Single positivity conditions for spinless fermions on a strip of three triangles

The c are fermion operators, and n = c†c. There are N particles. Enclose the lowest eigenvalue E₀ of
  (a) H = 4n₁n₂ + 4n₁n₃ + 4n₂n₃ + 4n₂n₄ + 4n₃n₄ + 4n₃n₅ + 4n₄n₅ + (c†₁c₂ + c†₁c₃ + c†₂c₃ + c†₂c₄ + c†₃c₄ + c†₃c₅ + c†₄c₅ + h.c.); N = 2
  (b) H = 4n₁n₂ + 4n₁n₃ + 6n₂n₃ + 6n₂n₄ + 6n₃n₄ + 4n₃n₅ + 4n₄n₅ + (c†₁c₂ + c†₁c₃ + c†₂c₃ − c†₂c₄ + c†₃c₄ + c†₃c₅ + c†₄c₅ + h.c.); N = 3

Bounds are rounded outwards (lower ones down, upper ones up). Percentages come from the rounded numbers as printed.

(a) H is unchanged by complex conjugation and the site permutation (1 5)(2 4). Average the ground state over the group that these generate, and write ≃ between operators that then have equal means. Then H ≃ 4c†₁c₂ + 4c†₁c₃ + 4c†₂c₃ + 2c†₂c₄ + 8n₁n₂ + 8n₁n₃ + 8n₂n₃ + 4n₂n₄. The aim is to write this as a constant plus positive multiples of operators P with ⟨P⟩ ≥ 0. Below, |A|² is A†A. The standard conditions D, Q and G are A†A for A made of cc, c†c† and c†c, while T1 and T2 are A†A + AA† for ccc and c†cc.

With inequalities on single sites and bonds, the operators are
  P₁ = 2 − Σn ≃ 2 − 2n₁ − 2n₂ − n₃ (mean 0)
  P₂ = n₁n₂ (D)
  P₃ = |n₁(1 − n₂) + c†₁c₂|² = n₁ + n₂ − 2n₁n₂ + (c†₁c₂ + h.c.) ≃ n₁ + n₂ + 2c†₁c₂ − 2n₁n₂
  P₄ = n₁n₃ (D)
  P₅ = |n₁(1 − n₃) + c†₁c₃|² = n₁ + n₃ − 2n₁n₃ + (c†₁c₃ + h.c.) ≃ n₁ + n₃ + 2c†₁c₃ − 2n₁n₃
  P₆ = n₂n₃ (D)
  P₇ = (1 − n₂)(1 − n₃) = 1 − n₂ − n₃ + n₂n₃ (Q)
  P₈ = |n₂(1 − n₃) + c†₂c₃|² = n₂ + n₃ − 2n₂n₃ + (c†₂c₃ + h.c.) ≃ n₂ + n₃ + 2c†₂c₃ − 2n₂n₃
  P₉ = n₂n₄ (D)
  P₁₀ = |n₂(1 − n₄) + c†₂c₄|² = n₂ + n₄ − 2n₂n₄ + (c†₂c₄ + h.c.) ≃ 2n₂ + 2c†₂c₄ − 2n₂n₄
Then H ≃ 2P₁ + 12P₂ + 2P₃ + 12P₄ + 2P₅ + 10P₆ + 2P₇ + 2P₈ + 6P₉ + P₁₀ − 6, so E₀ ≥ −6.

Allowing triangles too, the new operators are
  P₁₁ = |c₁ + c₂ + c₃|² = n₁ + n₂ + n₃ + (c†₁c₂ + c†₁c₃ + c†₂c₃ + h.c.) ≃ n₁ + n₂ + n₃ + 2c†₁c₂ + 2c†₁c₃ + 2c†₂c₃
  P₁₂ = n₁n₂n₃ + (1 − n₁)(1 − n₂)(1 − n₃) = 1 − n₁ − n₂ − n₃ + n₁n₂ + n₁n₃ + n₂n₃ (T1)
  P₁₃ = |c₂ + c₃ + c₄|² = n₂ + n₃ + n₄ + (c†₂c₃ + c†₂c₄ + c†₃c₄ + h.c.) ≃ 2n₂ + n₃ + 4c†₂c₃ + 2c†₂c₄
  P₁₄ = |c₂ − c₃ + c₄|² = n₂ + n₃ + n₄ − (c†₂c₃ − c†₂c₄ + c†₃c₄ + h.c.) ≃ 2n₂ + n₃ − 4c†₂c₃ + 2c†₂c₄
  P₁₅ = n₂n₃n₄ + (1 − n₂)(1 − n₃)(1 − n₄) = 1 − n₂ − n₃ − n₄ + n₂n₃ + n₂n₄ + n₃n₄ ≃ 1 − 2n₂ − n₃ + 2n₂n₃ + n₂n₄ (T1)
Then 2H ≃ 12P₂ + 12P₄ + 8P₆ + 6P₉ + 4P₁₁ + 4P₁₂ + P₁₃ + P₁₄ + 2P₁₅ − 6, so E₀ ≥ −3.

For an upper bound, take the state (unnormalized; a ket lists its sites' occupations, and its own creation operators stand in the order of those sites):
  |11000⟩ − |10100⟩ − 5|10010⟩ + 6|10001⟩ + |01100⟩ + |01010⟩ − 4|01001⟩ + |00110⟩ − |00101⟩ + |00011⟩ on sites 1, 2, 3, 4 and 5, with ⟨c†₁c₂⟩ = −5/14, ⟨c†₁c₃⟩ = −1/7, ⟨c†₂c₃⟩ = 1/21, ⟨c†₂c₄⟩ = −5/42, ⟨c†₃c₄⟩ = 5/84, ⟨c†₃c₅⟩ = −11/84, ⟨c†₄c₅⟩ = −5/12, ⟨n₁n₂⟩ = ⟨n₁n₃⟩ = ⟨n₂n₃⟩ = ⟨n₂n₄⟩ = ⟨n₃n₄⟩ = ⟨n₃n₅⟩ = ⟨n₄n₅⟩ = 1/84
This gives 2·(−5/14) + 2·(−1/7) + 2·(1/21) + 2·(−5/42) + 2·(5/84) + 2·(−11/84) + 2·(−5/12) = −89/42 from the hopping and 28·(1/84) = 1/3 from the interaction. So ⟨H⟩ = −25/14 ≤ −1.7857.

Hence −3 ≤ E₀ ≤ −1.7857, a gap of 57% of the energy that the trial state gains by hopping (2.119). Numerically (uncertified) E₀ ≈ −1.8263, so the lower bound has 97% of the slack.

(b) Average as before. Then H ≃ 4c†₁c₂ + 4c†₁c₃ + 4c†₂c₃ − 2c†₂c₄ + 8n₁n₂ + 8n₁n₃ + 12n₂n₃ + 6n₂n₄.

With inequalities on single sites and bonds, the operators are
  P₁ = Σn − 3 ≃ −3 + 2n₁ + 2n₂ + n₃ (mean 0)
  P₂ = (1 − n₁)(1 − n₂) = 1 − n₁ − n₂ + n₁n₂ (Q)
  P₃ = |n₁(1 − n₂) + c†₁c₂|² = n₁ + n₂ − 2n₁n₂ + (c†₁c₂ + h.c.) ≃ n₁ + n₂ + 2c†₁c₂ − 2n₁n₂
  P₄ = (1 − n₁)(1 − n₃) = 1 − n₁ − n₃ + n₁n₃ (Q)
  P₅ = |n₁(1 − n₃) + c†₁c₃|² = n₁ + n₃ − 2n₁n₃ + (c†₁c₃ + h.c.) ≃ n₁ + n₃ + 2c†₁c₃ − 2n₁n₃
  P₆ = n₂n₃ (D)
  P₇ = (1 − n₂)(1 − n₃) = 1 − n₂ − n₃ + n₂n₃ (Q)
  P₈ = |n₂(1 − n₃) + c†₂c₃|² = n₂ + n₃ − 2n₂n₃ + (c†₂c₃ + h.c.) ≃ n₂ + n₃ + 2c†₂c₃ − 2n₂n₃
  P₉ = n₂n₄ (D)
  P₁₀ = (1 − n₂)(1 − n₄) = 1 − n₂ − n₄ + n₂n₄ ≃ 1 − 2n₂ + n₂n₄ (Q)
  P₁₁ = |n₂(1 − n₄) − c†₂c₄|² = n₂ + n₄ − 2n₂n₄ − (c†₂c₄ + h.c.) ≃ 2n₂ − 2c†₂c₄ − 2n₂n₄
Then H ≃ 10P₁ + 12P₂ + 2P₃ + 12P₄ + 2P₅ + 14P₆ + 2P₇ + 2P₈ + 2P₉ + 6P₁₀ + P₁₁ − 2, so E₀ ≥ −2.

Allowing triangles too, the new operators are
  P₁₂ = |n₁(1 − n₂) + 3c†₁c₂|² = n₁ + 9n₂ − 10n₁n₂ + (3c†₁c₂ + h.c.) ≃ n₁ + 9n₂ + 6c†₁c₂ − 10n₁n₂
  P₁₃ = |n₁(1 − n₃) + 3c†₁c₃|² = n₁ + 9n₃ − 10n₁n₃ + (3c†₁c₃ + h.c.) ≃ n₁ + 9n₃ + 6c†₁c₃ − 10n₁n₃
  P₁₄ = |n₁(1 − n₃) + 5c†₁c₃|² = n₁ + 25n₃ − 26n₁n₃ + (5c†₁c₃ + h.c.) ≃ n₁ + 25n₃ + 10c†₁c₃ − 26n₁n₃
  P₁₅ = |c₁ + c₂ + 2c₃|² = n₁ + n₂ + 4n₃ + (c†₁c₂ + 2c†₁c₃ + 2c†₂c₃ + h.c.) ≃ n₁ + n₂ + 4n₃ + 2c†₁c₂ + 4c†₁c₃ + 4c†₂c₃
  P₁₆ = n₁n₂n₃ + (1 − n₁)(1 − n₂)(1 − n₃) = 1 − n₁ − n₂ − n₃ + n₁n₂ + n₁n₃ + n₂n₃ (T1)
  P₁₇ = |2c†₂ − c†₃ + 2c†₄|² = 9 − 4n₂ − n₃ − 4n₄ + (2c†₂c₃ − 4c†₂c₄ + 2c†₃c₄ + h.c.) ≃ 9 − 8n₂ − n₃ + 8c†₂c₃ − 8c†₂c₄
  P₁₈ = (1 − n₃)n₂n₄ + n₃(1 − n₂)(1 − n₄) = n₃ − n₂n₃ + n₂n₄ − n₃n₄ ≃ n₃ − 2n₂n₃ + n₂n₄ (T2)
Then 68H ≃ 405P₁ + 8P₄ + 309P₉ + 65P₁₀ + 34P₁₂ + P₁₃ + 13P₁₄ + 34P₁₅ + 884P₁₆ + 17P₁₇ + 34P₁₈ + 105, so E₀ ≥ 105/68 ≥ 1.5441.

For an upper bound, take the state:
  |11100⟩ + |11010⟩ − 7|11001⟩ − 2|10110⟩ + 3|10101⟩ − 7|10011⟩ − 2|01101⟩ + |01011⟩ + |00111⟩ on sites 1, 2, 3, 4 and 5, with ⟨c†₁c₂⟩ = ⟨c†₄c₅⟩ = −13/119, ⟨c†₁c₃⟩ = ⟨c†₃c₅⟩ = −3/17, ⟨c†₂c₃⟩ = ⟨c†₃c₄⟩ = −22/119, ⟨c†₂c₄⟩ = 53/119, ⟨n₁n₂⟩ = ⟨n₄n₅⟩ = 3/7, ⟨n₁n₃⟩ = ⟨n₃n₅⟩ = 2/17, ⟨n₂n₃⟩ = ⟨n₃n₄⟩ = 5/119, ⟨n₂n₄⟩ = 2/119
This gives 4·(−13/119) + 4·(−3/17) + 4·(−22/119) − 2·(53/119) = −330/119 from the hopping and 8·(3/7) + 8·(2/17) + 12·(5/119) + 6·(2/119) = 592/119 from the interaction. So ⟨H⟩ = 262/119 ≤ 2.2017.

Hence 1.5441 ≤ E₀ ≤ 2.2017, a gap of 24% of the energy that the trial state gains by hopping (2.773). Numerically E₀ ≈ 2.1309, so the lower bound has 89% of the slack.